Stability against breakup of p p d̄ π⁻

Four point charges move in continuous three-dimensional space, with H = Σ pᵢ²/2mᵢ + Σᵢ<ⱼ qᵢqⱼ/rᵢⱼ and ħ = 1. Particles 1 to 4 are d̄, p, p, π⁻, with charges −1, +1, +1, −1 and masses 17.75, 8.88, 8.88, 1.321 in muon masses, so that energies are in muonic hartree. Only Coulomb forces act, and nothing decays. E is the bottom of the spectrum, at zero total momentum, with identical particles symmetric in space. Labels such as 12 name groups of particles. Is there a bound state, and by how much?

All bounds are rounded outwards (lower ones down, upper ones up), with T and the required −V rounded up. Percentages come from the printed numbers and, except the first trial function's, are rounded down.

By the HVZ theorem the continuum starts at the lowest breakup into two fragments. A trial energy proves binding only against lower bounds on those. A fragment with no attraction counts as 0, and a pair with attraction −g/r and ν = 1/mᵢ + 1/mⱼ has −g²/(2ν). Triples are bounded below by a verified local energy (Barta) or by their pairs. Upper bounds come from Gaussians or from their own breakups. Rounded outwards:
12 (d̄ p), 13: g = 1, ν = 1/17.75 + 1/8.88, energy [−2.9595, −2.9594]
24 (p π⁻), 34: g = 1, ν = 1/8.88 + 1/1.321, energy [−0.5750, −0.5749]
123 (d̄ p p): [−3.1146, −3.0929], at least 4.5% below its pair 12
124 (d̄ p π⁻), 134: [−2.9652, −2.9594], not shown to be below its pair 12
234 (p p π⁻): [−0.6293, −0.6273], at least 9.0% below its pair 24

The breakups, up to symmetry, are:
fragments | their charges | energy
12 + 34 | 0, 0 | [−3.5345, −3.5343]
123 + 4 | +1, −1 | [−3.1146, −3.0929]
124 + 3 | −1, +1 | [−2.9652, −2.9594]
234 + 1 | +1, −1 | [−0.6293, −0.6273]
14 + 23 | −2, +2 | 0
The lowest is 12 + 34.

A first trial function is exp(−Σ aᵢⱼrᵢⱼ²), with a₁₂ = a₁₃ = 4.2, a₂₄ = a₃₄ = 0.18 and the rest zero. Its kinetic energy is (3/2)Σaν ≈ (3/2)(2 × 4.2 × 0.1690 + 2 × 0.18 × 0.8696) ≈ 2.60. Each ⟨1/r⟩ is √(8/(πΩ)), where Ω is the pair's resistance in a network of conductances aᵢⱼ: Ω₁₂ = Ω₁₃ = 0.2332, Ω₁₄ = 2.897, Ω₂₃ = 0.4566, Ω₂₄ = Ω₃₄ = 2.892. The potential energy is −2 × 3.305 + 0.9376 + 2.362 − 2 × 0.9384 ≈ −5.19. The total, about −2.59, is 27% short of −3.5345.

Sums of such Gaussians, symmetrized and with every aᵢⱼ locally optimized as a random search adds terms, under a growing cap on their widths, give in ball arithmetic the upper bounds U. Margins are relative, and rounded down.
Gaussians | U | margin below −3.5345 | seconds
1 | −3.08 | −12.9% | 0.04
3 | −3.48 | −1.55% | 0.1
8 | −3.62 | 2.41% | 0.5
20 | −3.6660 | 3.72% | 1.7
60 | −3.6748 | 3.96% | 5.0
200 | −3.6754 | 3.98% | 20

U first passes −3.5345 with eight Gaussians. The system is bound, by at least 0.140. A separate splitting of H into triples gives E ≥ −4.094, so the binding energy is at most 0.560.

In the last trial state (⟨1/r⟩ is rounded so as to raise the energy, and ⟨r⟩ is uncertified):
pairs | qᵢqⱼ | ⟨1/r⟩ | ⟨r⟩ | ⟨r⟩ of the pair alone
12, 13 | −1 | 4.0267 | 0.465 | 0.253
14 | +1 | 0.98021 | 1.41 | –
23 | +1 | 1.8450 | 0.732 | –
24, 34 | −1 | 1.0613 | 1.36 | 1.30
Its potential energy is thus V ≤ −7.3507, and its kinetic energy is found to be T ≤ 18.362/m₁ + 9.4798/m₂ + 9.4798/m₃ + 0.66838/m₄. For other masses the same state, best dilated, gives E ≤ −V²/(4T). That proves binding if it's below each breakup whose fragments don't have opposite charges, since a 1/r tail binds any that do. For example:
change | T | E ≤ | those breakups ≥ | verdict
m₁ × 0.8 | 3.9342 | −3.433 | −3.307 (12 + 34) | bound
m₁ × 1.25 | 3.4687 | −3.894 | −3.746 (12 + 34) | bound
m₂ × 0.8 | 3.9425 | −3.426 | −3.517 (13 + 24) | undecided
m₂ × 1.25 | 3.4621 | −3.901 | −3.990 (12 + 34) | undecided
m₄ × 0.8 | 3.8021 | −3.552 | −3.432 (12 + 34) | bound
m₄ × 1.25 | 3.5744 | −3.779 | −3.656 (12 + 34) | bound
m₂ and m₃ × 0.8 | 4.2094 | −3.209 | −3.094 (12 + 34) | bound
m₂ and m₃ × 1.25 | 3.2486 | −4.158 | −4.005 (12 + 34) | bound
At the original masses it's enough that −V ≥ 7.2088 > √(4 × 3.6756 × 3.5345). The repulsions add up to at most 2.826 and can only raise thresholds, so they could all be 5.0% stronger.

Suppose that only one level of the trial state's symmetry lay below ρ = −3.5345, which isn't proved. With the state's variance of 0.294 and ρ − U ≥ 0.140, Temple's inequality would give E ≥ −3.675488 − 0.294/0.140 ≥ −5.78, no better than −4.094. A further calculation, which weights the residual by the inverse kinetic energy (Lehmann and Goerisch), would give −3.67664. Without the hypothesis, this shows only that some level lies between that value and ρ.